Ground state of 4 logarithmic charges on the half-line x > −3 beside 2 fixed charges

4 classical unit charges move on the half-line x > −3, with the pair energy −ln|x − x′|. Each also has the energy U(x) = (1/2)x − (1/2) ln|x + 3| − (3/2) ln|x|, from a uniform field, a charge 1/2 fixed at −3 and a charge 3/2 fixed at 0. Find the lowest energy E₀, and how many charges lie on each side of 0.

Bounds, including the cost of any other n, are rounded outwards (lower ones down, upper ones up). Gaps come from the printed bounds.

With the order fixed, and the number n of charges left of 0, every term is convex, so the energy lies above its tangent plane and a stationary point is that sector's minimum. Following Stieltjes, let y = Π(x − x_i). The force on x_i from the other mobile charges is y″/(2y′), and must equal U′ = 1/2 − (1/2)/(x + 3) − (3/2)/x. So (x² + 3x)y″ + (−x² + x + 9)y′ vanishes at all 4 zeros of y, and is a multiple of y. The leading power fixes the factor as −4x + λ, with λ still free.

Moving −4xy to the left leaves a tridiagonal eigenvalue problem for λ:
1 ↦ 4x
x ↦ 3x² + x + 9
x² ↦ 2x³ + 4x² + 24x
x³ ↦ x⁴ + 9x³ + 45x²
x⁴ ↦ 16x⁴ + 72x³
The leading minors of λ minus this matrix, by the three-term recursion, are
λ
λ² − λ − 36
λ³ − 5λ² − 104λ + 144
λ⁴ − 14λ³ − 149λ² + 1170λ + 1944
λ⁵ − 30λ⁴ + 3λ³ + 3914λ² − 9288λ − 41472

The last has 5 real roots. Each gives a y with a different n, as isolating its zeros in interval arithmetic shows, so every sector is covered. Σx and E use the unrounded zeros.
λ | Σx | zeros | n | E, at least
−10.424 | 26.424 | 1.439, 3.875, 7.633, 13.477 | 0 | −11.1614
−2.313 | 18.313 | −2.652, 2.547, 6.29, 12.129 | 1 | −14.8888
5.289 | 10.711 | −2.786, −1.87, 4.713, 10.654 | 2 | −15.332679
13.682 | 2.318 | −2.849, −2.223, −1.196, 8.587 | 3 | −12.7104
23.766 | −7.766 | −2.889, −2.428, −1.671, −0.779 | 4 | −6.6408
Each sector attains its E, so −15.332679 ≤ E₀ ≤ −15.332678, with n = 2. Any other n costs at least 0.44 more. For n = 2, y ≈ x⁴ − 10.71x³ − 16.13x² + 153.7x + 261.6.

Cluster bounds, for comparison. Averaging over all subsets of m charges, E is 12/(m(m − 1)) times the mean energy of a subset in the weaker field tU, with t = (m − 1)/3. The same equation gives a subset's minimum. The last column is the gap per pair, relative to the unit coupling.
m | t | best positions | minimum | factor | lower bound | gap
2 | 1/3 | −2.628, 8.29 | −3.22656 | 6 | −19.360 | 67%
3 | 2/3 | −2.646, 3.723, 10.775 | −8.27903 | 2 | −16.559 | 20%